Confining the equilibrium size of ¹Σu⁺ in two electrons on three charges 3/4 (line)

Two electrons move in the continuum around fixed point charges: X(1), X(2) and X(3) lie on a line in that order, with spacing R. In atomic units Ĥ = h₁ + h₂ + 1/r₁₂ + C/R, with h = −∇²/2 − (3/4)/r_X(1) − (3/4)/r_X(2) − (3/4)/r_X(3). Here C/R is the centres' exact repulsion, so C is 2·(9/16)/1 + (9/16)/2 = 1.40625. The point group is D∞h, of whose rotations about the z axis only multiples of 45° are used to sort the states. E(R) is the lowest level in ¹Σu⁺ (transforming like z). Where is its minimum, with the shape held fixed?

Bounds are rounded outwards (lower ones down, upper ones up), C is rounded down in the bound for small R, and each chord's constant term comes from its rounded slope. Gaps and percentages come from the printed numbers, and the gaps are rounded up.

At each size, h is replaced by certified lower bounds on its levels, and 1/r₁₂ by the smaller (Q r₁₂ Q)⁻¹ on a set Q of orbital pairs. That is Bazley's lower bound on E, and it also gives a ρ below the next level. A normalized ψ of K correlated Gaussians gives the upper bound λ, with residual r = (Ĥ − λ)ψ. For a shift c that makes Ĥ + c positive, (Ĥ − E)(Ĥ − ρ)/(Ĥ + c) ≥ 0. This weighted form of Temple's inequality puts E within the gap μ(ρ + c)/(ρ − λ) of λ, for a certified μ ≥ ⟨r|(Ĥ + c)⁻¹|r⟩, rounded up far enough to cover the rounding of λ. An uncertified scan with a small basis locates the well and guides the choice of sizes. At R = 3.6, where ρ = −0.444 and c = 1.94:

K | λ | weighted gap
8 | −0.6046 | 0.0117·1.496/0.1606 ≤ 0.1090
16 | −0.6092 | 0.00236·1.496/0.1652 ≤ 0.0214
32 | −0.61010 | 0.000390·1.496/0.16610 ≤ 0.00352
64 | −0.610253 | 4.00×10⁻⁵·1.496/0.166253 ≤ 0.000360
128 | −0.6102677 | 3.37×10⁻⁶·1.496/0.1662677 ≤ 0.0000304
256 | −0.61026877 | 4.77×10⁻⁷·1.496/0.16626877 ≤ 0.00000430

The well's lowest upper bound is U = −0.61026877, at R = 3.6. Other sizes, each with its own c, can do with fewer Gaussians where they lie well above that:

R | Bazley | ρ | K | λ | weighted gap | best lower bound L | seconds
1.1 | −0.3502 | −0.234 | 8 | −0.327 | 0.0193·2.868/0.093 ≤ 0.596 | −0.3502 | 16
2.1 | −0.5904 | −0.439 | 64 | −0.579913 | 4.66×10⁻⁵·1.802/0.140913 ≤ 0.000596 | −0.580509 | 21
2.75 | −0.6119 | −0.452 | 64 | −0.604886 | 4.38×10⁻⁵·1.607/0.152886 ≤ 0.000461 | −0.605347 | 19
3.1 | −0.6147 | −0.445 | 128 | −0.6088628 | 3.51×10⁻⁶·1.552/0.1638628 ≤ 0.0000333 | −0.6088961 | 30
3.3 | −0.6147 | −0.444 | 128 | −0.6098333 | 3.43×10⁻⁶·1.54/0.1658333 ≤ 0.0000319 | −0.6098652 | 28
3.42 | −0.6145 | −0.444 | 256 | −0.61012740 | 4.58×10⁻⁷·1.535/0.16612740 ≤ 0.00000424 | −0.61013164 | 72
3.49 | −0.6146 | −0.445 | 256 | −0.61022007 | 4.80×10⁻⁷·1.523/0.16522007 ≤ 0.00000443 | −0.61022450 | 61
3.528 | −0.6145 | −0.444 | 256 | −0.61024942 | 5.13×10⁻⁷·1.508/0.16624942 ≤ 0.00000466 | −0.61025408 | 59
3.55 | −0.6143 | −0.443 | 256 | −0.61026021 | 4.58×10⁻⁷·1.511/0.16726021 ≤ 0.00000414 | −0.61026435 | 67
3.6 | −0.6141 | −0.444 | 256 | −0.61026877 | 4.77×10⁻⁷·1.496/0.16626877 ≤ 0.00000430 | −0.61027307 | 69
3.64 | −0.6139 | −0.444 | 256 | −0.61026072 | 4.67×10⁻⁷·1.5/0.16626072 ≤ 0.00000422 | −0.61026494 | 67
3.662 | −0.6139 | −0.443 | 256 | −0.61025100 | 4.71×10⁻⁷·1.503/0.16725100 ≤ 0.00000424 | −0.61025524 | 66
3.7 | −0.6139 | −0.443 | 256 | −0.61022587 | 4.14×10⁻⁷·1.507/0.16722587 ≤ 0.00000374 | −0.61022961 | 72
3.77 | −0.6154 | −0.441 | 256 | −0.61015380 | 4.09×10⁻⁷·1.496/0.16915380 ≤ 0.00000362 | −0.61015742 | 68
3.89 | −0.6150 | −0.440 | 128 | −0.6099606 | 2.77×10⁻⁶·1.489/0.1699606 ≤ 0.0000243 | −0.6099849 | 28
4.1 | −0.6139 | −0.438 | 128 | −0.6094544 | 2.95×10⁻⁶·1.49/0.1714544 ≤ 0.0000257 | −0.6094801 | 31
4.45 | −0.6106 | −0.480 | 128 | −0.6082618 | 2.56×10⁻⁶·1.434/0.1282618 ≤ 0.0000287 | −0.6082905 | 25
5.1 | −0.6081 | −0.469 | 64 | −0.605340 | 2.91×10⁻⁵·1.446/0.136340 ≤ 0.000309 | −0.605649 | 13
6.2 | −0.6018 | −0.424 | 64 | −0.599669 | 1.70×10⁻⁵·1.48/0.175669 ≤ 0.000144 | −0.599813 | 18
8.2 | −0.5917 | −0.417 | 16 | −0.59034 | 0.000691·1.542/0.17334 ≤ 0.00615 | −0.5917 | 14
11.5 | −0.5836 | −0.421 | 8 | −0.5800 | 0.00373·1.587/0.1590 ≤ 0.0373 | −0.5836 | 18
17 | −0.5757 | −0.409 | 8 | −0.5736 | 0.00366·1.639/0.1646 ≤ 0.0365 | −0.5757 | 24
25 | −0.5721 | −0.374 | 8 | −0.5694 | 0.00366·1.7/0.1954 ≤ 0.0319 | −0.5721 | 22
37 | −0.5687 | −0.375 | 8 | −0.5665 | 0.00365·1.717/0.1915 ≤ 0.0328 | −0.5687 | 21

Scaling lengths by R turns R²Ĥ into a kinetic energy plus R times a fixed potential, so R²E is concave and lies above its chords. Between sizes a and b, R²(E − U) is therefore at least its own chord less |U|(R − a)(b − R). Give each size with L > U the reach w = R√((L − U)/|U|), rounded down. By Cauchy–Schwarz, E stays above U between two sizes whose reaches add up to more than the step between them:

R | L − U | w | w + next w, against the step
1.1 | 0.26006877 | 0.718 | 1.181 > 1
2.1 | 0.02975977 | 0.463 | 0.709 > 0.65
2.75 | 0.00492177 | 0.246 | 0.393 > 0.35
3.1 | 0.00137267 | 0.147 | 0.2318 > 0.2
3.3 | 0.00040357 | 0.0848 | 0.136 > 0.12
3.42 | 0.00013713 | 0.0512 | 0.0809 > 0.07
3.49 | 0.00004427 | 0.0297 | 0.047 > 0.038
3.528 | 0.00001469 | 0.0173 | 0.02685 > 0.022
3.55 | 0.00000442 | 0.00955 | —
3.6 | −0.00000430 | no reach | —
3.64 | 0.00000383 | 0.00911 | 0.02631 > 0.022
3.662 | 0.00001353 | 0.0172 | 0.0468 > 0.038
3.7 | 0.00003916 | 0.0296 | 0.0805 > 0.07
3.77 | 0.00011135 | 0.0509 | 0.1347 > 0.12
3.89 | 0.00028387 | 0.0838 | 0.2308 > 0.21
4.1 | 0.00078867 | 0.147 | 0.4 > 0.35
4.45 | 0.00197827 | 0.253 | 0.696 > 0.65
5.1 | 0.00461977 | 0.443 | 1.254 > 1.1
6.2 | 0.01045577 | 0.811 | 2.241 > 2
8.2 | 0.01856877 | 1.43 | 3.83 > 3.3
11.5 | 0.02666877 | 2.4 | 6.44 > 5.5
17 | 0.03456877 | 4.04 | 10.29 > 8
25 | 0.03816877 | 6.25 | 15.9 > 12
37 | 0.04156877 | 9.65 | —

For small R, uniting the centres and dropping the electrons' repulsion (1s², charge 9/4) gives E ≥ −5.0625 + 1.4062/R, which is at least −0.38 up to R = 0.3. Its reach there is 0.184, and 0.902 > 0.8 joins it to R = 1.1. Over R ≤ 37, then, E is lowest between R = 3.55 and 3.64 (±1.3%), which proves a local minimum. The chords there, rounded down to R²E ≥ 7.80720220 − 4.36565033R and 7.98732359 − 4.41568405R, keep E above −0.6102988 and −0.6102879, so that minimum is in [−0.6102988, −0.61026877]. Reaching R = 37 from there costs at least 0.04156877. The minimum is between 0.04776877 and 0.0477988 below separated centres with one 1s electron on a charge 3/4 and one 1s electron on another charge 3/4 (−9/32 − 9/32 = −0.5625), a depth known to ±0.031%. Other ways of breaking up, or of changing shape, may lie lower. Bazley's bounds alone first exceed U at R = 2.1 and 5.1, going outwards.